Power iteration with two-sided bounds for the Ising model in a tilted field on a triangle

The bonds ⟨ij⟩ are 1–2, 1–3, 2–3. With Pauli matrices, H = Σ J ZᵢZⱼ − Σ h Xᵢ − Σ b Zᵢ. Enclose the lowest eigenvalue E₀ for
  (a) J = 1; h = 3; b = 2
  (b) J = 2; h = 3; b = 2
  (c) J = 2; h = 2; b = 1
  (d) J = 1; h = 2; b = 1

Bounds are rounded outwards (lower ones down, upper ones up). Percentages come from the rounded numbers as printed.

(a) No off-diagonal element is positive, so by Perron–Frobenius some ground state is nonnegative and has every symmetry. Up to the site permutations (1 2 3) and (1 2), the amplitudes (with their weights) are ψ₁ on ↑↑↑ (1), ψ₂ on ↓↑↑ (3), ψ₃ on ↓↓↑ (3), ψ₄ on ↓↓↓ (1). The weight w counts the configurations that share an amplitude. H is symmetric for the squared norm Σ wψ², and ⟨H⟩ = Σ wψ(Hψ)/Σ wψ². On the amplitudes, H acts as
  (Hψ)₁ = −3ψ₁ − 9ψ₂
  (Hψ)₂ = −3ψ₁ − 3ψ₂ − 6ψ₃
  (Hψ)₃ = −6ψ₂ + ψ₃ − 3ψ₄
  (Hψ)₄ = −9ψ₃ + 9ψ₄

For any positive ψ, E₀ lies between the least and the greatest ratio Hψ/ψ (Collatz–Wielandt), taken entry by entry. A well-chosen constant minus H amplifies the ground state. Apply 6 − H repeatedly, removing common factors. Each row gives valid bounds, rounded outwards, with the first entry that sets each, and the best are kept:
ψ | Hψ | least ratio | greatest ratio
(1, 1, 1, 1) | (−12, −12, −8, 0) | −12.0000 (ψ₁) | 0.0000 (ψ₄)
(9, 9, 7, 3) | (−108, −96, −56, −36) | −12.0000 (ψ₁) | −8.0000 (ψ₃)
(81, 75, 49, 27) | (−918, −762, −482, −198) | −11.3334 (ψ₁) | −7.3333 (ψ₄)
(351, 303, 194, 90) | (−3780, −3126, −1894, −936) | −10.7693 (ψ₁) | −9.7628 (ψ₃)
The last ψ has ⟨H⟩ = −5354862/519636 ≤ −10.3050.

Hence −10.7693 ≤ E₀ ≤ −10.3050, a gap of 6.4% of the trial energy's depth below the best unsymmetrized configuration (at −3). Numerically (uncertified) E₀ ≈ −10.3182, so the lower bound has 97% of the slack.

(b) Now
  (Hψ)₁ = −9ψ₂
  (Hψ)₂ = −3ψ₁ − 4ψ₂ − 6ψ₃
  (Hψ)₃ = −6ψ₂ − 3ψ₄
  (Hψ)₄ = −9ψ₃ + 12ψ₄

Apply 9 − H repeatedly:
ψ | Hψ | least ratio | greatest ratio
(1, 1, 1, 1) | (−9, −13, −9, 3) | −13.0000 (ψ₂) | 3.0000 (ψ₄)
(9, 11, 9, 3) | (−99, −125, −75, −45) | −15.0000 (ψ₄) | −8.3333 (ψ₃)
(45, 56, 39, 18) | (−504, −593, −390, −135) | −11.2000 (ψ₁) | −7.5000 (ψ₄)
The last ψ has ⟨H⟩ = (−22680 − 99624 − 45630 − 2430)/(2025 + 9408 + 4563 + 324) ≤ −10.4389.

Hence −11.2 ≤ E₀ ≤ −10.4389, a gap of 12% of the trial energy's depth below the best unsymmetrized configuration (at −4). Numerically E₀ ≈ −10.4658, so the lower bound has 96% of the slack.

(c) Now
  (Hψ)₁ = 3ψ₁ − 6ψ₂
  (Hψ)₂ = −2ψ₁ − 3ψ₂ − 4ψ₃
  (Hψ)₃ = −4ψ₂ − ψ₃ − 2ψ₄
  (Hψ)₄ = −6ψ₃ + 9ψ₄

Apply 10 − H repeatedly:
ψ | Hψ | least ratio | greatest ratio
(1, 1, 1, 1) | (−3, −9, −7, 3) | −9.0000 (ψ₂) | 3.0000 (ψ₄)
(13, 19, 17, 7) | (−75, −151, −107, −39) | −7.9474 (ψ₂) | −5.5714 (ψ₄)
(205, 341, 277, 109) | (−1431, −2541, −1859, −681) | −7.4517 (ψ₂) | −6.2477 (ψ₄)
The last ψ has ⟨H⟩ = −4511856/632936 ≤ −7.1284.

Hence −7.4517 ≤ E₀ ≤ −7.1284, a gap of 7.8% of the trial energy's depth below the best unsymmetrized configuration (at −3). Numerically E₀ ≈ −7.1449, so the lower bound has 95% of the slack.

(d) Now
  (Hψ)₁ = −6ψ₂
  (Hψ)₂ = −2ψ₁ − 2ψ₂ − 4ψ₃
  (Hψ)₃ = −4ψ₂ − 2ψ₄
  (Hψ)₄ = −6ψ₃ + 6ψ₄

Apply 5 − H repeatedly:
ψ | Hψ | least ratio | greatest ratio
(1, 1, 1, 1) | (−6, −8, −6, 0) | −8.0000 (ψ₂) | 0.0000 (ψ₄)
(11, 13, 11, 5) | (−78, −92, −62, −36) | −7.2000 (ψ₄) | −5.6363 (ψ₃)
(133, 157, 117, 61) | (−942, −1048, −750, −336) | −7.0828 (ψ₁) | −5.5081 (ψ₄)
The last ψ has ⟨H⟩ = (−125286 − 493608 − 263250 − 20496)/(17689 + 73947 + 41067 + 3721) ≤ −6.6164.

Hence −7.0828 ≤ E₀ ≤ −6.6164, a gap of 10% of the trial energy's depth below the best unsymmetrized configuration (at −2). Numerically E₀ ≈ −6.6283, so the lower bound has 97% of the slack.